Testing nine moments of four fermion modes

The c are fermion operators, and n = c†c. Does any state have these means?
  (a) ⟨n₂⟩ = 0.3, ⟨n₃⟩ = 0.05, ⟨n₁n₂⟩ = 0.15, ⟨n₁n₃⟩ = 0.05, ⟨n₂n₃⟩ = 0.05, ⟨c†₂c₃⟩ = −0.05, ⟨n₁c†₂c₃⟩ = −0.15, ⟨c†₁c†₂c₄c₃⟩ = 0.05, ⟨c†₁c†₃c₄c₂⟩ = −0.2
  (b) ⟨n₂⟩ = 0.2, ⟨n₃⟩ = 0.8, ⟨n₁n₂⟩ = 0.16, ⟨n₁n₃⟩ = 0.16, ⟨n₂n₃⟩ = 0, ⟨c†₂c₃⟩ = 0, ⟨n₁c†₂c₃⟩ = 0.16, ⟨c†₁c†₂c₄c₃⟩ = −0.32, ⟨c†₁c†₃c₄c₂⟩ = −0.02
  (c) ⟨n₂⟩ = 0.5, ⟨n₃⟩ = 0.1, ⟨n₁n₂⟩ = 0.1, ⟨n₁n₃⟩ = 0.1, ⟨n₂n₃⟩ = 0, ⟨c†₂c₃⟩ = 0.1, ⟨n₁c†₂c₃⟩ = 0.3, ⟨c†₁c†₂c₄c₃⟩ = 0, ⟨c†₁c†₃c₄c₂⟩ = 0.2
  (d) ⟨n₂⟩ = 1, ⟨n₃⟩ = 0.3, ⟨n₁n₂⟩ = 0.2, ⟨n₁n₃⟩ = 0, ⟨n₂n₃⟩ = 0.2, ⟨c†₂c₃⟩ = 0.3, ⟨n₁c†₂c₃⟩ = −0.2, ⟨c†₁c†₂c₄c₃⟩ = −0.5, ⟨c†₁c†₃c₄c₂⟩ = 0.2

(a) For A = x₁·n₂c₁ + x₂·c†₂c₃c₁ + x₃·n₂c₄ + x₄·c†₃c₂c₁ with real x, every state has ⟨A†A + AA†⟩ = xᵀMx ≥ 0 (the T2 condition). Here Mᵢⱼ is the real part of ⟨Oᵢ†Oⱼ + OⱼOᵢ†⟩, for the operators O in A. The given means are real, so the adjoint of each operator has the same mean:
  M₁₁ = ⟨n₂⟩; M₁₂ = ⟨n₁c†₂c₃⟩; M₁₃ = 0; M₁₄ = ⟨c†₂c₃⟩ − ⟨n₁c†₂c₃⟩
  M₂₂ = ⟨n₂⟩ − ⟨n₁n₂⟩ + ⟨n₁n₃⟩ − ⟨n₂n₃⟩; M₂₃ = −⟨c†₁c†₃c₄c₂⟩; M₂₄ = 0
  M₃₃ = ⟨n₂⟩; M₃₄ = ⟨c†₁c†₂c₄c₃⟩
  M₄₄ = ⟨n₃⟩ + ⟨n₁n₂⟩ − ⟨n₁n₃⟩ − ⟨n₂n₃⟩
With the given numbers, M = [[0.3, −0.15, 0, 0.1], [−0.15, 0.15, 0.2, 0], [0, 0.2, 0.3, 0.05], [0.1, 0, 0.05, 0.1]]. No principal 2 × 2 minor is negative. Completing squares,
  20xᵀMx = (1/2)(2x₁ + x₃ + 2x₄)² + (1/3)(−3x₁ + 3x₂ + 4x₃)² + (x₁ + 3x₃)² − (53/6)x₃².

The squared forms are independent, so a negative coefficient makes xᵀMx negative for some x, and no state has these means. For example, A = n₂c₁ − n₂c₄ + 2c†₂c₃c₁ demands 6⟨n₂⟩ − 4⟨n₁n₂⟩ + 4⟨n₁n₃⟩ − 4⟨n₂n₃⟩ + 4⟨n₁c†₂c₃⟩ + 4⟨c†₁c†₃c₄c₂⟩ ≥ 0, but 6·0.3 − 4·0.15 + 4·0.05 − 4·0.05 + 4·(−0.15) + 4·(−0.2) = −0.2.

(b) With the given numbers, M = [[0.2, 0.16, 0, −0.16], [0.16, 0.2, 0.02, 0], [0, 0.02, 0.2, −0.32], [−0.16, 0, −0.32, 0.8]]. Completing squares,
  50xᵀMx = (2/5)(5x₁ + 4x₂ − 4x₄)² + (1/10)(x₂ + 10x₃ − 16x₄)² + 8(x₂ + x₄)² − (9/2)x₂².

No state has these means: A = 2n₂c₁ + 2n₂c₄ − 2c†₂c₃c₁ + c†₃c₂c₁ demands 12⟨n₂⟩ + ⟨n₃⟩ + 4⟨c†₂c₃⟩ − 3⟨n₁n₂⟩ + 3⟨n₁n₃⟩ − 5⟨n₂n₃⟩ − 12⟨n₁c†₂c₃⟩ + 4⟨c†₁c†₂c₄c₃⟩ + 8⟨c†₁c†₃c₄c₂⟩ ≥ 0, but 12·0.2 + 0.8 − 3·0.16 + 3·0.16 − 12·0.16 + 4·(−0.32) + 8·(−0.02) = −0.16.

(c) With the given numbers, M = [[0.5, 0.3, 0, −0.2], [0.3, 0.5, −0.2, 0], [0, −0.2, 0.5, 0], [−0.2, 0, 0, 0.1]]. Completing squares,
  10xᵀMx = (−2x₁ + x₄)² + (x₁ + 3x₂)² + (1/5)(−2x₂ + 5x₃)² − (24/5)x₂².

No state has these means: A = 2n₂c₁ − c†₂c₃c₁ + 3c†₃c₂c₁ demands 5⟨n₂⟩ + 9⟨n₃⟩ + 12⟨c†₂c₃⟩ + 8⟨n₁n₂⟩ − 8⟨n₁n₃⟩ − 10⟨n₂n₃⟩ − 16⟨n₁c†₂c₃⟩ ≥ 0, but 5·0.5 + 9·0.1 + 12·0.1 + 8·0.1 − 8·0.1 − 16·0.3 = −0.2.

(d) With the given numbers, M = [[1, −0.2, 0, 0.5], [−0.2, 0.6, −0.2, 0], [0, −0.2, 1, −0.5], [0.5, 0, −0.5, 0.3]]. Completing squares,
  10xᵀMx = (2/3)(−x₁ + 3x₂ − x₃)² + (1/3)(5x₁ − 5x₃ + 3x₄)² + (1/9)(3x₁ + 23x₃)² − (520/9)x₃².

No state has these means: A = n₂c₁ − n₂c₄ − 2c†₃c₂c₁ demands 2⟨n₂⟩ + 4⟨n₃⟩ − 4⟨c†₂c₃⟩ + 4⟨n₁n₂⟩ − 4⟨n₁n₃⟩ − 4⟨n₂n₃⟩ + 4⟨n₁c†₂c₃⟩ + 4⟨c†₁c†₂c₄c₃⟩ ≥ 0, but 2 + 4·0.3 − 4·0.3 + 4·0.2 − 4·0.2 + 4·(−0.2) + 4·(−0.5) = −0.8.